The best shape of cluster for the Hubbard model on a branched chain with four sites per cell at n = 1

Spin-½ electrons move on an infinite one-dimensional lattice with sites A, B, C and D in each cell. Each cell's bonds, with the far end's cell offset in brackets, are of two types:
  α: A–B, B–C
  β: B–D, B–D(1)
Coordination numbers are 1 for A and C, 4 for B, and 2 for D.

  H = −Σ_bonds t T_ij + Σ_sites (U/2) q_i²,

with T_ij = Σ_σ (c†_iσ c_jσ + h.c.) and q_i = n_i − 1. Here t = 1 and U = 12. There is n = 1 electron per site, and e is the ground-state energy per site.

Which of these clusters of six sites gives the highest lower bound on e? Sites are named by position, so B1 is site B of cell 1.
  (a) A0 B0 B1 D1 B2 D2
  (b) A0 B0 D0 B1 D1 D2
  (c) B0 A1 B1 D1 B2 D2
  (d) A0 B0 C0 B1 D1 D2
  (e) A0 B0 D0 A1 B1 D1
  (f) A0 B0 C0 D0 B1 D1
  (g) A0 B0 C0 A1 B1 D1

Bounds are rounded outwards (lower ones down, upper ones up), and a tiny safety margin can shift even round values. Gaps come from the printed numbers.

Averaging a ground state over the lattice's symmetries keeps its energy and gives equivalent terms equal means. The equivalent sites are A ~ C. So if a cluster operator h has the same total coefficient, for each type of term, as one cell of H, then 4e = ⟨h⟩, which is at least the lowest level λ of h over all sectors of particle number and Sᶻ. Particle–hole symmetry makes a chemical potential unnecessary. A cluster's means refer to the lowest state of h, or to a mixture if there are several. A cell has two α bonds and two β bonds, so with the sites numbered as listed, equal weights are:
cluster | bonds | shape | weight of a bond (α, β) | of a site (A, B, D)
(a) | α 12, β 24 34 36 56 | path | 2, 1/2 | 2, 1/3, 1/2
(b) | α 12, β 23 25 45 46 | tree | 2, 1/2 | 2, 1/2, 1/3
(c) | α 23, β 14 34 36 56 | tree | 2, 1/2 | 2, 1/3, 1/2
(d) | α 12 23, β 25 45 46 | tree | 1, 2/3 | 1, 1/2, 1/2
(e) | α 12 45, β 23 26 56 | tree | 1, 2/3 | 1, 1/2, 1/2
(f) | α 12 23, β 24 26 56 | tree | 1, 2/3 | 1, 1/2, 1/2
(g) | α 12 23 45, β 26 56 | tree | 2/3, 1 | 2/3, 1/2, 1

Upper bounds come from trial states. Uncorrelated sites, filled at random so as to minimize just the on-site terms, have energy 0. A Hartree–Fock state (local spins up to 0.49, a net spin of 0.25 per site) gives e ≤ −0.1646. A matrix-product state of bond dimension 16 gives e ≤ −0.2000, with Sᶻ = 1 per cell. A gap is the distance from a lower bound to −0.2000, relative to the energy 0.2000 gained over the uncorrelated sites.

N lists the particle numbers in one optimal mixture, with uncertified probabilities.
cluster | equal weights | optimized weights | gap | N | seconds
(a) | −0.3919 | −0.3241 | 62% | 5 (0.02), 6 (0.96), 7 (0.02) | 0.6
(b) | −0.3484 | −0.2793 | 40% | 5 (0.016), 6 (0.967), 7 (0.017) | 2
(c) | −0.3863 | −0.2781 | 39% | 6 | 0.3
(d) | −0.2918 | −0.2546 | 27% | 5 (0.01), 6 (0.98), 7 (0.01) | 0.4
(e) | −0.2992 | −0.2729 | 36% | 6 (0.996), others (0.004) | 0.6
(f) | −0.2824 | −0.2103 | 5.2% | 5 (0.02), 6 (0.96), 7 (0.02) | 0.4
(g) | −0.2702 | −0.2545 | 27% | 5 (0.006), 6 (0.988), 7 (0.006) | 0.4

Cluster (f) is best after optimization, while with equal weights (g) is best. Reweighting helps (c) most, by 0.1082.

The weights of (a) round to
  h = −2 T_12 − 1.39 T_24 − 0.45 T_34 − 0.12 T_36 − 0.04 T_56 + 12 q_1² + 5.92 q_2² + 0.09 q_3² − 0.01 q_5² + 5.36 q_4² + 0.64 q_6².
With 0, 1, 2, … electrons the lowest levels are about 24.00, 11.38, 4.17, −0.45, −1.12, −1.299, −1.296, −1.299, −1.12, −0.45, 4.17, 11.38, 24.00. The proved minimum gives e ≥ −1.2986/4 ≥ −0.3247. A separate certificate, not shown, has less rounded coefficients, and its own minimum over all particle numbers gives −0.3241.

The weights of (g) round to
  h = −1.75(T_12 + T_23)/2 − 0.25 T_45 − 1.34 T_26 − 0.66 T_56 + 9.08(q_1² + q_3²)/2 + 2.92 q_4² + 6.14 q_2² − 0.14 q_5² + 6 q_6².
The levels are about 24.00, 16.29, 10.38, 5.93, 1.92, −1.018, −1.018, −1.018, 1.92, 5.93, 10.38, 16.29, 24.00. The proved minimum gives e ≥ −1.0179/4 ≥ −0.2545.

For (f), h is the sum over rows of the coefficient times the average of the operators.
operators | equal share | mean at equal shares (uncertified) | optimized coefficient, rounded
T_ij on β bonds, total −2:
  T_24 | 1/3 | 0.44 | −0.59
  T_26 | 1/3 | 0.33 | −1.03
  T_56 | 1/3 | 0.78 | −0.38
q_i² on B, total 6:
  q_2² | 1/2 | 0.09 | 6.05
  q_5² | 1/2 | 0.04 | −0.05
q_i² on D, total 6:
  q_4² | 1/2 | 0.02 | 0.2
  q_6² | 1/2 | 0.06 | 5.8
The terms that leave no choice add −2(T_12 + T_23)/2 + 12(q_1² + q_3²)/2.
The levels are about 24.00, 16.23, 9.70, 4.07, −0.60, −0.842, −0.841, −0.842, −0.60, 4.07, 9.70, 16.23, 24.00. The proved minimum gives e ≥ −0.8420/4 = −0.2105. A separate certificate with less rounded coefficients gives −0.2103. Equal weights let ⟨T_56⟩ exceed ⟨T_26⟩ by 0.45, and the optimum brings both to about 0.41.

The gap 0.0103 of (f) splits among the terms of H by the difference of their uncertified means:
term | coefficient per site | mean in the bound | in the best trial state | part of the gap
T_ij on α bonds | −0.5 | 0.40988 | 0.40905 | 0.00042
T_ij on β bonds | −0.5 | 0.41476 | 0.36933 | 0.02272
q_i² on A and C | 3 | 0.01764 | 0.01716 | −0.00144
q_i² on B | 1.5 | 0.06748 | 0.06118 | −0.00945
q_i² on D | 1.5 | 0.03194 | 0.03059 | −0.00203
These approximate parts add up to 0.01022.

Two shapes can share H, each adding its own λ. Pairing (f) with (a), (b), (c), (d), (e) or (g) gains nothing at this precision.

Result: −0.2103 ≤ e ≤ −0.2000, a gap of 5.2%. The lower bound comes from the separate certificate for cluster (f). The best mean-field energy found, −0.1646, is too high by 0.0354 to 0.0457.

With U set to zero, the optimized bounds become (a) −1.4047, (b) −1.2248, (c) −1.2248, (d) −1.1768, (e) −1.2248, (f) −1.0001 and (g) −1.1892, so the lead is unchanged.